# A lower bound for every wave function made of electron pairs in fixed orbitals: 8 electrons in 7 orbitals of aminocarbene with its N–C–H3 angle at 80°

Aminocarbene (CH₃N, SMILES [CH]N), with its N–C–H3 angle set to 80°. Bond lengths in Å: C–N 1.30; N–H4 1.03; N–H5 1.01. We keep 8 electrons in 7 delocalized RHF/def2-SVP orbitals, named by their main parts, and freeze the other 8. Filled in the mean field: 1 = σ(N–H4) + σ(N–H5), 2 = σ(N–H4) − σ(N–H5), 3 = π(C–N), 4 = sp(C). Empty: 5 = π*(C–N), 6 = σ*(N–H4) + σ*(N–H5), 7 = σ*(N–H4) − σ*(N–H5). Only h_pp and the Coulomb and exchange integrals are kept, as no others matter below.

H = Σ h_pq E_pq + ½ Σ (pq|rs) (E_pq E_rs − δ_qr E_ps), where E_pq = a†_p↑ a_q↑ + a†_p↓ a_q↓. It is defined by these rounded integrals, in millihartree, with h_pq = h_qp and (pq|rs) = (qp|rs) = (rs|pq). Any others are zero.
h11 = −4244, h22 = −3871, h33 = −3689, h44 = −2747, h55 = −2895, h66 = −2889, h77 = −2968
(11|11) = 697, (11|22) = 593, (11|33) = 520, (11|44) = 264, (11|55) = 357, (11|66) = 593, (11|77) = 565, (22|22) = 584, (22|33) = 496, (22|44) = 291, (22|55) = 365, (22|66) = 522, (22|77) = 564, (33|33) = 569, (33|44) = 335, (33|55) = 445, (33|66) = 450, (33|77) = 489, (44|44) = 593, (44|55) = 497, (44|66) = 245, (44|77) = 278, (55|55) = 558, (55|66) = 318, (55|77) = 356, (66|66) = 561, (66|77) = 517, (77|77) = 584
(12|12) = 139, (13|13) = 54, (14|14) = 11, (15|15) = 22, (16|16) = 125, (17|17) = 48, (23|23) = 21, (24|24) = 27, (25|25) = 8, (26|26) = 63, (27|27) = 131, (34|34) = 11, (35|35) = 102, (36|36) = 23, (37|37) = 14, (45|45) = 67, (46|46) = 9, (47|47) = 12, (56|56) = 11, (57|57) = 6, (67|67) = 109

Proved bounds are rounded outwards, the gaps between them come from the printed numbers, and a number after “at most” is rounded up. Means, estimates and other approximate numbers below are rounded one at a time, so a list of them can miss its exact total in the last digit, and one that shows as zero may just be small.

Let E be the lowest energy of 8 electrons among states in which each of these orbitals is either empty or doubly occupied (seniority zero). They include perfect pairing, the antisymmetrized geminal power and pair coupled cluster in these orbitals, so a lower bound on E limits the expectation value of H in any of those wave functions.

## Pairs as hard-core bosons

Let b_p = a_p↓ a_p↑ and N_p = b_p†b_p, which is 0 or 1. The b of different orbitals commute, and b_p b_p† = 1 − N_p. On these states
H = Σ_p (2 h_pp + (pp|pp)) N_p + Σ_{p<q} (4 (pp|qq) − 2 K_pq) N_p N_q + Σ_{p<q} K_pq (b_p†b_q + b_q†b_p),
with K_pq = (pq|pq). Count departures from the mean-field state Φ by x_i = 1 − N_i for its filled orbitals and x_a = N_a for its empty ones. Then the first two sums are
D = −17189 + 2691 x1 + 2012 x2 + 1577 x3 + 1439 x4 + 1026 x5 + 1583 x6 + 1822 x7 + 2094 x1x2 + 1972 x1x3 + 1034 x1x4 − 1384 x1x5 − 2122 x1x6 − 2164 x1x7 + 1942 x2x3 + 1110 x2x4 − 1444 x2x5 − 1962 x2x6 − 1994 x2x7 + 1318 x3x4 − 1576 x3x5 − 1754 x3x6 − 1928 x3x7 − 1854 x4x5 − 962 x4x6 − 1088 x4x7 + 1250 x5x6 + 1412 x5x7 + 1850 x6x7

## A trial state

Moving a pair from i to a raises D by some Δ. If that were the only excitation, it would have the amplitude −t, with t = K/(Δ/2 + √(Δ²/4 + K²)), and would lower the energy by K t. These are the main ones. Of the twelve excitations with a nonzero K, we keep only the ten with the largest t.

| i → a | K | Δ | t | K t |
| --- | --- | --- | --- | --- |
| 1 → 5 | 22 | 2333 | 0.009 | 0.2 |
| 1 → 6 | 125 | 2152 | 0.0579 | 7.2 |
| 1 → 7 | 48 | 2349 | 0.020 | 1.0 |
| 2 → 6 | 63 | 1633 | 0.0385 | 2.4 |
| 2 → 7 | 131 | 1840 | 0.071 | 9.3 |
| 3 → 5 | 102 | 1027 | 0.098 | 10.0 |
| 3 → 6 | 23 | 1406 | 0.016 | 0.4 |
| 3 → 7 | 14 | 1471 | 0.010 | 0.1 |
| 4 → 5 | 67 | 611 | 0.1084 | 7.3 |
| 4 → 7 | 12 | 2173 | 0.006 | 0.1 |

Tuning the amplitudes numerically for the lowest energy gives
ψ = exp(−0.01 b5†b1 − 0.06 b6†b1 − 0.01 b7†b1 − 0.03 b6†b2 − 0.07 b7†b2 − 0.1 b5†b3 − 0.01 b6†b3 − 0.01 b7†b3 − 0.1 b5†b4) Φ.
Summing exactly over its 29 configurations gives ⟨x⟩ ≈ (0.004, 0.006, 0.010, 0.010, 0.020, 0.005, 0.005). D has the mean −17154.06 and the hops −70.39, both rounded up, so E ≤ −17224.4.

## A nearly linear bound on D

The squares will need a positive multiple of each x, so first get rid of most of D's products. They are large, but they are nearly those of the square of the total charge. With y_i = −x_i and y_a = x_a, the sum Σ y is zero, so we may subtract (Σ λ_p y_p)(Σ y). That takes λ_p + λ_q from the coefficient of each y_p y_q, and λ_p from that of x_p, as x² = x. If every y_p y_q had the same coefficient, taking each λ to be half of it would remove them all. In general we tune the λ numerically for the best final bound, together with the bounds on the products that remain. That tuning allows the square of any combination of the b, or of the b†, and not only the simpler squares in the next section. Tuning the λ, with general squares and nothing rounded, reaches a lower bound of about −17226.2 (computed, not proved). With
λ = (1022, 1072, 870, 38, 362, 888, 1050),
D = −17189 + 1669 x1 + 940 x2 + 707 x3 + 1401 x4 + 664 x5 + 695 x6 + 772 x7 + 80 x1x3 − 26 x1x4 − 212 x1x6 − 92 x1x7 − 10 x2x5 − 2 x2x6 + 128 x2x7 + 410 x3x4 − 344 x3x5 + 4 x3x6 − 8 x3x7 − 1454 x4x5 − 36 x4x6 − 88 x6x7
Keep each positive product k_ia x_i x_a whose filled and empty orbitals are joined by a hop, and drop the other positive products. Bound each negative one by its own x, using x_p (1 − x_q) ≥ 0:
−26 x1x4 ≥ −26 x1, −212 x1x6 ≥ −212 x1, −92 x1x7 ≥ −92 x1, −10 x2x5 ≥ −10 x2, −2 x2x6 ≥ −2 x6, −344 x3x5 ≥ −344 x3, −8 x3x7 ≥ −8 x7, −1454 x4x5 ≥ −1454 x4, −36 x4x6 ≥ −36 x6, −88 x6x7 ≥ −23 x6 − 65 x7
That leaves
D ≥ −17189 + 1339 x1 + 930 x2 + 363 x3 − 53 x4 + 664 x5 + 634 x6 + 699 x7 + 128 x2x7 + 4 x3x6

## Squares that vanish to first order

To first order in its amplitudes, a state like ψ is annihilated by B_i = b_i† + Σ_a t_ia b_a† and by B_a = b_a + Σ_i t_ia b_i. Subtract Σ z_p B_p†B_p from H. Subtract the square of b_i†b_a + t_ia too, with the weight k_ia, which uses up a kept product and costs k_ia t_ia². That removes the hop between i and a exactly if t_ia = K_ia/(z_i + z_a + k_ia). The squares of the B also contain z_p x_p + r_p (1 − x_p), where r_p = Σ_q z_q t_pq², which we round up, and the r are what lowers the bound. A hop c between two filled or two empty orbitals becomes a square when |c| (x_p + x_q) is added, so that is taken from the x too. The z should be as large as all this allows. Subtracting μ Σ y trades the filled orbitals' coefficients against the empty ones'. The numerically tuned value μ = 314 leaves room for
z = (1453, 1062, 601, 223, 349, 222, 289)
B1 = b1† + (22/1802) b5† + (125/1675) b6† + (48/1742) b7†
B2 = b2† + (8/1411) b5† + (63/1284) b6† + (131/1479) b7†
B3 = b3† + (102/950) b5† + (23/827) b6† + (14/890) b7†
B4 = b4† + (67/572) b5† + (9/445) b6† + (12/512) b7†
B5 = b5 + (22/1802) b1 + (8/1411) b2 + (102/950) b3 + (67/572) b4
B6 = b6 + (125/1675) b1 + (63/1284) b2 + (23/827) b3 + (9/445) b4
B7 = b7 + (48/1742) b1 + (131/1479) b2 + (14/890) b3 + (12/512) b4

The squares' cross terms also change the hops between two filled or two empty orbitals, to c = K_pq − Σ_s z_s t_ps t_qs. The table below adds up their unrounded sizes for each orbital, and rounds up. The c are about
137.5 for 1–2, 53.0 for 1–3, 10.0 for 1–4, 20.1 for 2–3, 25.9 for 2–4, 6.4 for 3–4, 7.1 for 5–6, 3.4 for 5–7, 101.0 for 6–7

| orbital | coefficient of x, with μ | z | r | sizes of its leftover hops | what is left |
| --- | --- | --- | --- | --- | --- |
| 1 | 1653 | 1453 | 1.51 | 200.4 | 1.11 |
| 2 | 1244 | 1062 | 2.82 | 183.5 | 1.32 |
| 3 | 677 | 601 | 4.27 | 79.5 | 0.77 |
| 4 | 261 | 223 | 5.04 | 42.4 | 0.64 |
| 5 | 350 | 349 | 10.24 | 10.5 | 0.74 |
| 6 | 320 | 222 | 11.21 | 108.1 | 1.11 |
| 7 | 385 | 289 | 9.71 | 104.4 | 1.31 |

No leftover is negative. The terms k t² add up to at most 1.01. Hence E ≥ −17189 − 1.51 − 2.82 − 4.27 − 5.04 − 10.24 − 11.21 − 9.71 − 1.01 = −17234.81.

The lower bound is at most 10.5 below the upper bound. Evaluating each nonnegative part in ψ shows where that slack lies.

| part | slack |
| --- | --- |
| the squares for the filled orbitals | 2.1 |
| the squares for the empty orbitals | 1.0 |
| the squares for the leftover hops | 5.9 |
| the squares of the b_i†b_a + t | 0.1 |
| the products that were dropped or bounded | 1.2 |
| the leftover terms in x, and rounding | 0.1 |
| rounding of the total and of the rows above | 0.1 |

## Putting the other hops to work

A hop K between two filled or two empty orbitals was paid for by the plain square of b_p + b_q or its adjoint, which doesn't vanish on ψ. Use the square of B_p + B_q instead. It pays for part of the main hops as well, and should win back up to about K Σ_s (t_ps + t_qs)².

| hop | K | estimated gain |
| --- | --- | --- |
| 1–2 | 139 | 4.0 |
| 1–3 | 54 | 1.4 |
| 1–4 | 11 | 0.3 |
| 2–3 | 21 | 0.6 |
| 2–4 | 27 | 0.9 |
| 3–4 | 11 | 0.6 |
| 5–6 | 11 | 0.5 |
| 5–7 | 6 | 0.3 |
| 6–7 | 109 | 3.6 |

Do this for 1–2, 1–3, 1–4, 2–3, 2–4, 3–4, 5–6, 5–7 and 6–7. So subtract Σ Z_pq B_p†B_q, where the matrix Z has z on its diagonal and these K off it, and is positive definite. The amplitudes must now solve Σ_j Z_ij t_ja + Σ_b t_ib Z_ba + k_ia t_ia = K_ia, and r_p = Σ t_pq Z_qs t_sp. With μ = 346, take
z = (1683, 1275, 707, 291, 323, 287, 353)
B1 = b1† + 0.0073 b5† + 0.06 b6† + 0.0152 b7†
B2 = b2† + 0.0008 b5† + 0.0296 b6† + 0.0713 b7†
B3 = b3† + 0.0973 b5† + 0.0171 b6† + 0.0086 b7†
B4 = b4† + 0.1069 b5† + 0.0083 b6† + 0.0128 b7†
B5 = b5 + 0.0073 b1 + 0.0008 b2 + 0.0973 b3 + 0.1069 b4
B6 = b6 + 0.06 b1 + 0.0296 b2 + 0.0171 b3 + 0.0083 b4
B7 = b7 + 0.0152 b1 + 0.0713 b2 + 0.0086 b3 + 0.0128 b4

The squares' cross terms also change the hops between two filled or two empty orbitals, to c = K_pq − Z_pq − Σ t_ps Z_su t_uq. The table below adds up their unrounded sizes for each orbital, and rounds up. The c are about
−1.4 for 1–2, −0.7 for 1–3, −0.6 for 1–4, −0.6 for 2–3, −0.6 for 2–4, −3.5 for 3–4, −2.8 for 5–6, −1.8 for 5–7, −5.1 for 6–7

| orbital | coefficient of x, with μ | z | r | sizes of its leftover hops | what is left |
| --- | --- | --- | --- | --- | --- |
| 1 | 1685 | 1683 | 1.35 | 2.8 | 0.55 |
| 2 | 1276 | 1275 | 2.51 | 2.7 | 0.81 |
| 3 | 709 | 707 | 3.25 | 4.9 | 0.35 |
| 4 | 293 | 291 | 3.83 | 4.8 | 1.03 |
| 5 | 318 | 323 | 10.45 | 4.7 | 0.75 |
| 6 | 288 | 287 | 8.06 | 8 | 1.06 |
| 7 | 353 | 353 | 7.37 | 7 | 0.37 |

No leftover is negative. Rounding the amplitudes leaves hops between filled and empty orbitals whose sizes add up to at most 0.5. The terms k t² add up to at most 0.66. Hence E ≥ −17189 − 1.35 − 2.51 − 3.25 − 3.83 − 10.45 − 8.06 − 7.37 − 0.5 − 0.66 = −17226.98.

The lower bound is at most 2.6 below the upper bound. Evaluating each nonnegative part in ψ shows where that slack lies.

| part | slack |
| --- | --- |
| the squares for the filled orbitals | 0.2 |
| the squares for the empty orbitals | 0.3 |
| the squares for the leftover hops | 0.2 |
| the squares of the b_i†b_a + t | 0.0 |
| the products that were dropped or bounded | 1.2 |
| the leftover terms in x, and rounding | 0.6 |
| rounding of the total and of the rows above | 0.1 |

## Testing a natural-orbital functional

Piris's functional PNOF7 prescribes the means of x_p x_q and b_p†b_q directly, without a wave function. Pair the orbitals as 1–6, 2–7 and 4–5, and let φ_p = √(⟨x_p⟩(1 − ⟨x_p⟩)). The two orbitals of a pair are excited together, with ⟨b_i†b_a⟩ = −φ_i. Orbitals of different pairs are excited independently, and yet have ⟨b_p†b_q⟩ = −φ_p φ_q. With ⟨x⟩ = 0.006, 0.008 and 0.015 for the pairs, which is near its minimum, and 0 for any other orbital, its energy is about −17218.2. That is above the proved bound, so this test doesn't rule these means out.

## Result

So, rounding outwards, −17227.0 ≤ E ≤ −17224.4 is proved for this Hamiltonian. The window is 2.6 millihartree wide, against the 35.4 by which the upper bound lies below the mean-field determinant. Diagonalizing in floating point gives E ≈ −17224.7, which isn't part of the proof.

# The same method for 8 electrons in 7 orbitals of aminocarbene with its N–C–H3 angle at 100°

Aminocarbene (CH₃N, SMILES [CH]N), with its N–C–H3 angle set to 100°. Bond lengths in Å: C–N 1.29; N–H4 1.03; N–H5 1.01. We keep 8 electrons in 7 delocalized RHF/def2-SVP orbitals, named by their main parts, and freeze the other 8. Filled in the mean field: 1 = σ(N–H4) + σ(N–H5), 2 = σ(N–H4) − σ(N–H5), 3 = π(C–N), 4 = sp(C). Empty: 5 = π*(C–N), 6 = σ*(N–H4) + σ*(N–H5), 7 = σ*(N–H4) − σ*(N–H5). Only h_pp and the Coulomb and exchange integrals are kept, as no others matter below.

H = Σ h_pq E_pq + ½ Σ (pq|rs) (E_pq E_rs − δ_qr E_ps), where E_pq = a†_p↑ a_q↑ + a†_p↓ a_q↓. It is defined by these rounded integrals, in millihartree, with h_pq = h_qp and (pq|rs) = (qp|rs) = (rs|pq). Any others are zero.
h11 = −4248, h22 = −3874, h33 = −3690, h44 = −2740, h55 = −2892, h66 = −2890, h77 = −2970
(11|11) = 698, (11|22) = 592, (11|33) = 521, (11|44) = 268, (11|55) = 356, (11|66) = 591, (11|77) = 566, (22|22) = 581, (22|33) = 497, (22|44) = 298, (22|55) = 367, (22|66) = 521, (22|77) = 561, (33|33) = 569, (33|44) = 338, (33|55) = 445, (33|66) = 449, (33|77) = 488, (44|44) = 591, (44|55) = 493, (44|66) = 249, (44|77) = 282, (55|55) = 558, (55|66) = 318, (55|77) = 355, (66|66) = 551, (66|77) = 522, (77|77) = 579
(12|12) = 138, (13|13) = 54, (14|14) = 11, (15|15) = 21, (16|16) = 125, (17|17) = 48, (23|23) = 21, (24|24) = 31, (25|25) = 8, (26|26) = 63, (27|27) = 129, (34|34) = 10, (35|35) = 103, (36|36) = 23, (37|37) = 14, (45|45) = 61, (46|46) = 9, (47|47) = 14, (56|56) = 11, (57|57) = 5, (67|67) = 116

Let E be the lowest energy of 8 electrons among states in which each of these orbitals is either empty or doubly occupied (seniority zero).

## Pairs as hard-core bosons

On these states
H = Σ_p (2 h_pp + (pp|pp)) N_p + Σ_{p<q} (4 (pp|qq) − 2 K_pq) N_p N_q + Σ_{p<q} K_pq (b_p†b_q + b_q†b_p),
with K_pq = (pq|pq). Count departures from the mean-field state Φ by x_i = 1 − N_i for its filled orbitals and x_a = N_a for its empty ones. Then the first two sums are
D = −17139 + 2680 x1 + 1999 x2 + 1557 x3 + 1377 x4 + 1032 x5 + 1571 x6 + 1817 x7 + 2092 x1x2 + 1976 x1x3 + 1050 x1x4 − 1382 x1x5 − 2114 x1x6 − 2168 x1x7 + 1946 x2x3 + 1130 x2x4 − 1452 x2x5 − 1958 x2x6 − 1986 x2x7 + 1332 x3x4 − 1574 x3x5 − 1750 x3x6 − 1924 x3x7 − 1850 x4x5 − 978 x4x6 − 1100 x4x7 + 1250 x5x6 + 1410 x5x7 + 1856 x6x7

## A trial state

Of the twelve excitations with a nonzero K, we keep only the ten with the largest t.

| i → a | K | Δ | t | K t |
| --- | --- | --- | --- | --- |
| 1 → 5 | 21 | 2330 | 0.009 | 0.2 |
| 1 → 6 | 125 | 2137 | 0.058 | 7.3 |
| 1 → 7 | 48 | 2329 | 0.021 | 1.0 |
| 2 → 6 | 63 | 1612 | 0.039 | 2.5 |
| 2 → 7 | 129 | 1830 | 0.070 | 9.0 |
| 3 → 5 | 103 | 1015 | 0.100 | 10.3 |
| 3 → 6 | 23 | 1378 | 0.017 | 0.4 |
| 3 → 7 | 14 | 1450 | 0.010 | 0.1 |
| 4 → 5 | 61 | 559 | 0.108 | 6.6 |
| 4 → 7 | 14 | 2094 | 0.007 | 0.1 |

Tuning the amplitudes numerically for the lowest energy gives
ψ = exp(−0.01 b5†b1 − 0.06 b6†b1 − 0.01 b7†b1 − 0.03 b6†b2 − 0.07 b7†b2 − 0.1 b5†b3 − 0.01 b6†b3 − 0.01 b7†b3 − 0.1 b5†b4 − 0.01 b7†b4) Φ.
Summing exactly over its 33 configurations gives ⟨x⟩ ≈ (0.004, 0.006, 0.010, 0.010, 0.020, 0.005, 0.005). D has the mean −17104.6 and the hops −69.3, both rounded up, so E ≤ −17173.9.

## A nearly linear bound on D

With y_i = −x_i and y_a = x_a, the sum Σ y is zero, so we may subtract (Σ λ_p y_p)(Σ y). Tuning the λ, with general squares and nothing rounded, reaches a lower bound of about −17175.7 (computed, not proved). With
λ = (1018, 1074, 880, 56, 366, 884, 1044),
D = −17139 + 1662 x1 + 925 x2 + 677 x3 + 1321 x4 + 666 x5 + 687 x6 + 773 x7 + 78 x1x3 − 24 x1x4 + 2 x1x5 − 212 x1x6 − 106 x1x7 − 8 x2x3 − 12 x2x5 + 132 x2x7 + 396 x3x4 − 328 x3x5 + 14 x3x6 − 1428 x4x5 − 38 x4x6 − 72 x6x7
Keep each positive product k_ia x_i x_a whose filled and empty orbitals are joined by a hop, and drop the other positive products. Bound each negative one by its own x, using x_p (1 − x_q) ≥ 0:
−24 x1x4 ≥ −24 x1, −212 x1x6 ≥ −212 x1, −106 x1x7 ≥ −106 x1, −8 x2x3 ≥ −8 x2, −12 x2x5 ≥ −12 x2, −328 x3x5 ≥ −328 x3, −1428 x4x5 ≥ −1428 x4, −38 x4x6 ≥ −38 x6, −72 x6x7 ≥ −72 x7
That leaves
D ≥ −17139 + 1320 x1 + 905 x2 + 349 x3 − 107 x4 + 666 x5 + 649 x6 + 701 x7 + 2 x1x5 + 132 x2x7 + 14 x3x6

## Squares that vanish to first order

Subtract Σ z_p B_p†B_p from H. Subtract the square of b_i†b_a + t_ia too, with the weight k_ia, which uses up a kept product and costs k_ia t_ia². That removes the hop between i and a exactly if t_ia = K_ia/(z_i + z_a + k_ia). The numerically tuned value μ = 347 leaves room for
z = (1468, 1067, 620, 198, 319, 198, 253)
B1 = b1† + (21/1789) b5† + (125/1666) b6† + (48/1721) b7†
B2 = b2† + (8/1386) b5† + (63/1265) b6† + (129/1452) b7†
B3 = b3† + (103/939) b5† + (23/832) b6† + (14/873) b7†
B4 = b4† + (61/517) b5† + (9/396) b6† + (14/451) b7†
B5 = b5 + (21/1789) b1 + (8/1386) b2 + (103/939) b3 + (61/517) b4
B6 = b6 + (125/1666) b1 + (63/1265) b2 + (23/832) b3 + (9/396) b4
B7 = b7 + (48/1721) b1 + (129/1452) b2 + (14/873) b3 + (14/451) b4

The squares' cross terms also change the hops between two filled or two empty orbitals, to c = K_pq − Σ_s z_s t_ps t_qs. The table below adds up their unrounded sizes for each orbital, and rounds up. The c are about
136.6 for 1–2, 53.1 for 1–3, 10.0 for 1–4, 20.2 for 2–3, 29.9 for 2–4, 5.6 for 3–4, 7.0 for 5–6, 2.2 for 5–7, 107.8 for 6–7

| orbital | coefficient of x, with μ | z | r | sizes of its leftover hops | what is left |
| --- | --- | --- | --- | --- | --- |
| 1 | 1667 | 1468 | 1.36 | 199.7 | 0.66 |
| 2 | 1252 | 1067 | 2.5 | 186.7 | 0.8 |
| 3 | 696 | 620 | 4.06 | 78.9 | 1.16 |
| 4 | 240 | 198 | 4.79 | 45.5 | 1.29 |
| 5 | 319 | 319 | 10.46 | 9.2 | 1.26 |
| 6 | 302 | 198 | 11.49 | 114.8 | 0.69 |
| 7 | 354 | 253 | 9.92 | 110 | 0.92 |

No leftover is negative. The terms k t² add up to at most 1.06. Hence E ≥ −17139 − 1.36 − 2.5 − 4.06 − 4.79 − 10.46 − 11.49 − 9.92 − 1.06 = −17184.64.

The lower bound is at most 10.8 below the upper bound.

| part | slack |
| --- | --- |
| the squares for the filled orbitals | 2.2 |
| the squares for the empty orbitals | 0.9 |
| the squares for the leftover hops | 6.0 |
| the squares of the b_i†b_a + t | 0.1 |
| the products that were dropped or bounded | 1.4 |
| the leftover terms in x, and rounding | 0.1 |
| rounding of the total and of the rows above | 0.1 |

## Putting the other hops to work

A hop K between two filled or two empty orbitals was paid for by the plain square of b_p + b_q or its adjoint, which doesn't vanish on ψ. Use the square of B_p + B_q instead.

| hop | K | estimated gain |
| --- | --- | --- |
| 1–2 | 138 | 4.1 |
| 1–3 | 54 | 1.5 |
| 1–4 | 11 | 0.3 |
| 2–3 | 21 | 0.6 |
| 2–4 | 31 | 1.1 |
| 3–4 | 10 | 0.6 |
| 5–6 | 11 | 0.5 |
| 5–7 | 5 | 0.2 |
| 6–7 | 116 | 4.0 |

Do this for 1–2, 1–3, 1–4, 2–3, 2–4, 3–4, 5–6, 5–7 and 6–7. So subtract Σ Z_pq B_p†B_q, where the matrix Z has z on its diagonal and these K off it, and is positive definite. The amplitudes must now solve Σ_j Z_ij t_ja + Σ_b t_ib Z_ba + k_ia t_ia = K_ia, and r_p = Σ t_pq Z_qs t_sp. With μ = 380, take
z = (1698, 1284, 727, 271, 291, 268, 320)
B1 = b1† + 0.0068 b5† + 0.0601 b6† + 0.0152 b7†
B2 = b2† + 0.0006 b5† + 0.0296 b6† + 0.0707 b7†
B3 = b3† + 0.0995 b5† + 0.0168 b6† + 0.0087 b7†
B4 = b4† + 0.1063 b5† + 0.0076 b6† + 0.0172 b7†
B5 = b5 + 0.0068 b1 + 0.0006 b2 + 0.0995 b3 + 0.1063 b4
B6 = b6 + 0.0601 b1 + 0.0296 b2 + 0.0168 b3 + 0.0076 b4
B7 = b7 + 0.0152 b1 + 0.0707 b2 + 0.0087 b3 + 0.0172 b4

The squares' cross terms also change the hops between two filled or two empty orbitals, to c = K_pq − Z_pq − Σ t_ps Z_su t_uq. The table below adds up their unrounded sizes for each orbital, and rounds up. The c are about
−1.4 for 1–2, −0.7 for 1–3, −0.6 for 1–4, −0.6 for 2–3, −0.7 for 2–4, −3.2 for 3–4, −2.8 for 5–6, −1.9 for 5–7, −5.1 for 6–7

| orbital | coefficient of x, with μ | z | r | sizes of its leftover hops | what is left |
| --- | --- | --- | --- | --- | --- |
| 1 | 1700 | 1698 | 1.28 | 2.7 | 0.58 |
| 2 | 1285 | 1284 | 2.33 | 2.7 | 0.63 |
| 3 | 729 | 727 | 3.07 | 4.6 | 0.47 |
| 4 | 273 | 271 | 3.47 | 4.6 | 0.87 |
| 5 | 286 | 291 | 10.65 | 4.8 | 0.85 |
| 6 | 269 | 268 | 8.13 | 8 | 1.13 |
| 7 | 321 | 320 | 7.37 | 7.1 | 1.27 |

No leftover is negative. Rounding the amplitudes leaves hops between filled and empty orbitals whose sizes add up to at most 0.47. The terms k t² add up to at most 0.67. Hence E ≥ −17139 − 1.28 − 2.33 − 3.07 − 3.47 − 10.65 − 8.13 − 7.37 − 0.47 − 0.67 = −17176.44.

The lower bound is at most 2.6 below the upper bound.

| part | slack |
| --- | --- |
| the squares for the filled orbitals | 0.2 |
| the squares for the empty orbitals | 0.2 |
| the squares for the leftover hops | 0.2 |
| the squares of the b_i†b_a + t | 0.0 |
| the products that were dropped or bounded | 1.4 |
| the leftover terms in x, and rounding | 0.6 |

## Testing a natural-orbital functional

Piris's functional PNOF7 prescribes the means of x_p x_q and b_p†b_q directly, without a wave function. Pair the orbitals as 1–6, 2–7 and 4–5, and let φ_p = √(⟨x_p⟩(1 − ⟨x_p⟩)). With ⟨x⟩ = 0.006, 0.008 and 0.015 for the pairs, which is near its minimum, and 0 for any other orbital, its energy is about −17167.5. That is above the proved bound, so this test doesn't rule these means out.

## Result

So, rounding outwards, −17176.5 ≤ E ≤ −17173.9 is proved for this Hamiltonian. The window is 2.6 millihartree wide, against the 34.9 by which the upper bound lies below the mean-field determinant. Diagonalizing in floating point gives E ≈ −17174.2, which isn't part of the proof.

# The same method for 8 electrons in 7 orbitals of aminocarbene with its N–C–H3 angle at 180°

Aminocarbene (CH₃N, SMILES [CH]N), with its N–C–H3 angle set to 180°. It lies in the xy plane. Bond lengths in Å: C–N 1.30; N–H4 1.03; N–H5 1.01. We keep 8 electrons in 7 delocalized RHF/def2-SVP orbitals, named by their main parts, and freeze the other 8. Filled in the mean field: 1 = σ(N–H4) + σ(N–H5), 2 = σ(N–H4) − σ(N–H5), 3 = πz(C–N), 4 = p(C). Empty: 5 = πz*(C–N), 6 = σ*(N–H4) + σ*(N–H5), 7 = σ*(N–H4) − σ*(N–H5). Only h_pp and the Coulomb and exchange integrals are kept, as no others matter below.

H = Σ h_pq E_pq + ½ Σ (pq|rs) (E_pq E_rs − δ_qr E_ps), where E_pq = a†_p↑ a_q↑ + a†_p↓ a_q↓. It is defined by these rounded integrals, in millihartree, with h_pq = h_qp and (pq|rs) = (qp|rs) = (rs|pq). Any others are zero.
h11 = −4304, h22 = −3925, h33 = −3739, h44 = −2677, h55 = −2874, h66 = −2916, h77 = −3006
(11|11) = 700, (11|22) = 587, (11|33) = 525, (11|44) = 303, (11|55) = 355, (11|66) = 587, (11|77) = 565, (22|22) = 575, (22|33) = 500, (22|44) = 336, (22|55) = 371, (22|66) = 513, (22|77) = 556, (33|33) = 572, (33|44) = 360, (33|55) = 443, (33|66) = 448, (33|77) = 492, (44|44) = 488, (44|55) = 467, (44|66) = 280, (44|77) = 321, (55|55) = 559, (55|66) = 314, (55|77) = 361, (66|66) = 544, (66|77) = 517, (77|77) = 574
(12|12) = 134, (13|13) = 56, (14|14) = 18, (15|15) = 21, (16|16) = 122, (17|17) = 47, (23|23) = 21, (24|24) = 43, (25|25) = 7, (26|26) = 61, (27|27) = 126, (34|34) = 6, (35|35) = 102, (36|36) = 24, (37|37) = 14, (45|45) = 22, (46|46) = 14, (47|47) = 28, (56|56) = 11, (57|57) = 6, (67|67) = 115

Let E be the lowest energy of 8 electrons among states in which each of these orbitals is either empty or doubly occupied (seniority zero).

## Pairs as hard-core bosons

On these states
H = Σ_p (2 h_pp + (pp|pp)) N_p + Σ_{p<q} (4 (pp|qq) − 2 K_pq) N_p N_q + Σ_{p<q} K_pq (b_p†b_q + b_q†b_p),
with K_pq = (pq|pq). Count departures from the mean-field state Φ by x_i = 1 − N_i for its filled orbitals and x_a = N_a for its empty ones. Then the first two sums are
D = −17067 + 2664 x1 + 1979 x2 + 1532 x3 + 1004 x4 + 1051 x5 + 1582 x6 + 1868 x7 + 2080 x1x2 + 1988 x1x3 + 1176 x1x4 − 1378 x1x5 − 2104 x1x6 − 2166 x1x7 + 1958 x2x3 + 1258 x2x4 − 1470 x2x5 − 1930 x2x6 − 1972 x2x7 + 1428 x3x4 − 1568 x3x5 − 1744 x3x6 − 1940 x3x7 − 1824 x4x5 − 1092 x4x6 − 1228 x4x7 + 1234 x5x6 + 1432 x5x7 + 1838 x6x7

## A trial state

Of the twelve excitations with a nonzero K, we keep only the ten with the largest t.

| i → a | K | Δ | t | K t |
| --- | --- | --- | --- | --- |
| 1 → 6 | 122 | 2142 | 0.0568 | 6.9 |
| 1 → 7 | 47 | 2366 | 0.020 | 0.9 |
| 2 → 6 | 61 | 1631 | 0.037 | 2.3 |
| 2 → 7 | 126 | 1875 | 0.067 | 8.4 |
| 3 → 5 | 102 | 1015 | 0.099 | 10.1 |
| 3 → 6 | 24 | 1370 | 0.018 | 0.4 |
| 3 → 7 | 14 | 1460 | 0.010 | 0.1 |
| 4 → 5 | 22 | 231 | 0.094 | 2.1 |
| 4 → 6 | 14 | 1494 | 0.009 | 0.1 |
| 4 → 7 | 28 | 1644 | 0.017 | 0.5 |

Tuning the amplitudes numerically for the lowest energy gives
ψ = exp(−0.05 b6†b1 − 0.01 b7†b1 − 0.03 b6†b2 − 0.06 b7†b2 − 0.1 b5†b3 − 0.01 b6†b3 − 0.01 b7†b3 − 0.09 b5†b4 − 0.01 b6†b4 − 0.01 b7†b4) Φ.
Summing exactly over its 31 configurations gives ⟨x⟩ ≈ (0.003, 0.004, 0.010, 0.008, 0.018, 0.004, 0.004). D has the mean −17040.8 and the hops −55.8, both rounded up, so E ≤ −17096.6.

## A nearly linear bound on D

With y_i = −x_i and y_a = x_a, the sum Σ y is zero, so we may subtract (Σ λ_p y_p)(Σ y). Tuning the λ, with general squares and nothing rounded, reaches a lower bound of about −17099.4 (computed, not proved). With
λ = (1033, 1047, 923, 211, 415, 821, 1017),
D = −17067 + 1631 x1 + 932 x2 + 609 x3 + 793 x4 + 636 x5 + 761 x6 + 851 x7 + 32 x1x3 − 68 x1x4 + 70 x1x5 − 250 x1x6 − 116 x1x7 − 12 x2x3 − 8 x2x5 − 62 x2x6 + 92 x2x7 + 294 x3x4 − 230 x3x5 − 1198 x4x5 − 60 x4x6 − 2 x5x6
Keep each positive product k_ia x_i x_a whose filled and empty orbitals are joined by a hop, and drop the other positive products. Bound each negative one by its own x, using x_p (1 − x_q) ≥ 0:
−68 x1x4 ≥ −68 x1, −250 x1x6 ≥ −250 x1, −116 x1x7 ≥ −116 x1, −12 x2x3 ≥ −12 x2, −8 x2x5 ≥ −8 x2, −62 x2x6 ≥ −62 x2, −230 x3x5 ≥ −230 x3, −1198 x4x5 ≥ −1198 x4, −60 x4x6 ≥ −60 x6, −2 x5x6 ≥ −2 x6
That leaves
D ≥ −17067 + 1197 x1 + 850 x2 + 379 x3 − 405 x4 + 636 x5 + 699 x6 + 851 x7 + 70 x1x5 + 92 x2x7

## Squares that vanish to first order

Subtract Σ z_p B_p†B_p from H. Subtract the square of b_i†b_a + t_ia too, with the weight k_ia, which uses up a kept product and costs k_ia t_ia². That removes the hop between i and a exactly if t_ia = K_ia/(z_i + z_a + k_ia). The numerically tuned value μ = 531 leaves room for
z = (1522, 1187, 830, 68, 106, 68, 220)
B1 = b1† + (21/1698) b5† + (122/1590) b6† + (47/1742) b7†
B2 = b2† + (7/1293) b5† + (61/1255) b6† + (126/1499) b7†
B3 = b3† + (102/936) b5† + (24/898) b6† + (14/1050) b7†
B4 = b4† + (22/174) b5† + (14/136) b6† + (28/288) b7†
B5 = b5 + (21/1698) b1 + (7/1293) b2 + (102/936) b3 + (22/174) b4
B6 = b6 + (122/1590) b1 + (61/1255) b2 + (24/898) b3 + (14/136) b4
B7 = b7 + (47/1742) b1 + (126/1499) b2 + (14/1050) b3 + (28/288) b4

The squares' cross terms also change the hops between two filled or two empty orbitals, to c = K_pq − Σ_s z_s t_ps t_qs. The table below adds up their unrounded sizes for each orbital, and rounds up. The c are about
133.2 for 1–2, 55.6 for 1–3, 16.7 for 1–4, 20.6 for 2–3, 40.8 for 2–4, 4.1 for 3–4, 5.9 for 5–6, 2.9 for 5–7, 106.0 for 6–7

| orbital | coefficient of x, with μ | z | r | sizes of its leftover hops | what is left |
| --- | --- | --- | --- | --- | --- |
| 1 | 1728 | 1522 | 0.58 | 205.6 | 0.98 |
| 2 | 1381 | 1187 | 1.72 | 194.7 | 1.02 |
| 3 | 910 | 830 | 1.35 | 80.4 | 0.95 |
| 4 | 126 | 68 | 4.5 | 61.6 | 0.9 |
| 5 | 105 | 106 | 11.22 | 8.9 | 1.32 |
| 6 | 168 | 68 | 13.08 | 112 | 1.08 |
| 7 | 320 | 220 | 10.29 | 109 | 1.29 |

No leftover is negative. The terms k t² add up to at most 0.67. Hence E ≥ −17067 − 0.58 − 1.72 − 1.35 − 4.5 − 11.22 − 13.08 − 10.29 − 0.67 = −17110.41.

The lower bound is at most 13.9 below the upper bound.

| part | slack |
| --- | --- |
| the squares for the filled orbitals | 4.4 |
| the squares for the empty orbitals | 2.8 |
| the squares for the leftover hops | 5.1 |
| the squares of the b_i†b_a + t | 0.1 |
| the products that were dropped or bounded | 1.3 |
| the leftover terms in x, and rounding | 0.1 |
| rounding of the total and of the rows above | 0.1 |

## Putting the other hops to work

A hop K between two filled or two empty orbitals was paid for by the plain square of b_p + b_q or its adjoint, which doesn't vanish on ψ. Use the square of B_p + B_q instead.

| hop | K | estimated gain |
| --- | --- | --- |
| 1–2 | 134 | 3.8 |
| 1–3 | 56 | 1.5 |
| 1–4 | 18 | 1.2 |
| 2–3 | 21 | 0.6 |
| 2–4 | 43 | 3.1 |
| 3–4 | 6 | 0.5 |
| 5–6 | 11 | 0.9 |
| 5–7 | 6 | 0.4 |
| 6–7 | 115 | 8.1 |

Do this for 1–2, 1–3, 1–4, 2–3, 2–4, 3–4, 5–6, 5–7 and 6–7. So subtract Σ Z_pq B_p†B_q, where the matrix Z has z on its diagonal and these K off it, and is positive definite. The amplitudes must now solve Σ_j Z_ij t_ja + Σ_b t_ib Z_ba + k_ia t_ia = K_ia, and r_p = Σ t_pq Z_qs t_sp. With μ = 524, take
z = (1719, 1372, 901, 116, 116, 174, 326)
B1 = b1† + 0.0069 b5† + 0.0609 b6† + 0.0146 b7†
B2 = b2† − 0.0004 b5† + 0.0286 b6† + 0.0662 b7†
B3 = b3† + 0.0992 b5† + 0.0167 b6† + 0.0073 b7†
B4 = b4† + 0.0897 b5† + 0.0164 b6† + 0.0507 b7†
B5 = b5 + 0.0069 b1 − 0.0004 b2 + 0.0992 b3 + 0.0897 b4
B6 = b6 + 0.0609 b1 + 0.0286 b2 + 0.0167 b3 + 0.0164 b4
B7 = b7 + 0.0146 b1 + 0.0662 b2 + 0.0073 b3 + 0.0507 b4

The squares' cross terms also change the hops between two filled or two empty orbitals, to c = K_pq − Z_pq − Σ t_ps Z_su t_uq. The table below adds up their unrounded sizes for each orbital, and rounds up. The c are about
−1.1 for 1–2, −0.4 for 1–3, −0.9 for 1–4, −0.5 for 2–3, −1.5 for 2–4, −1.4 for 3–4, −3.0 for 5–6, −1.9 for 5–7, −5.2 for 6–7

| orbital | coefficient of x, with μ | z | r | sizes of its leftover hops | what is left |
| --- | --- | --- | --- | --- | --- |
| 1 | 1721 | 1719 | 0.94 | 2.6 | 0.34 |
| 2 | 1374 | 1372 | 2.01 | 3.2 | 0.81 |
| 3 | 903 | 901 | 1.29 | 2.3 | 0.99 |
| 4 | 119 | 116 | 2.1 | 3.9 | 1.2 |
| 5 | 112 | 116 | 10.09 | 5 | 1.09 |
| 6 | 175 | 174 | 8.47 | 8.2 | 1.27 |
| 7 | 327 | 326 | 7.34 | 7.1 | 1.24 |

No leftover is negative. Rounding the amplitudes leaves hops between filled and empty orbitals whose sizes add up to at most 0.42. The terms k t² add up to at most 0.41. Hence E ≥ −17067 − 0.94 − 2.01 − 1.29 − 2.1 − 10.09 − 8.47 − 7.34 − 0.42 − 0.41 = −17100.07.

The lower bound is at most 3.5 below the upper bound.

| part | slack |
| --- | --- |
| the squares for the filled orbitals | 0.7 |
| the squares for the empty orbitals | 0.7 |
| the squares for the leftover hops | 0.1 |
| the squares of the b_i†b_a + t | 0.0 |
| the products that were dropped or bounded | 1.3 |
| the leftover terms in x, and rounding | 0.5 |
| rounding of the total and of the rows above | 0.2 |

## Testing a natural-orbital functional

Piris's functional PNOF7 prescribes the means of x_p x_q and b_p†b_q directly, without a wave function. Pair the orbitals as 1–6, 2–7 and 3–5, and let φ_p = √(⟨x_p⟩(1 − ⟨x_p⟩)). With ⟨x⟩ = 0.006, 0.007 and 0.012 for the pairs, which is near its minimum, and 0 for any other orbital, its energy is about −17098.3. That is above the proved bound, so this test doesn't rule these means out.

## Result

So, rounding outwards, −17100.1 ≤ E ≤ −17096.6 is proved for this Hamiltonian. The window is 3.5 millihartree wide, against the 29.6 by which the upper bound lies below the mean-field determinant. Diagonalizing in floating point gives E ≈ −17096.9, which isn't part of the proof.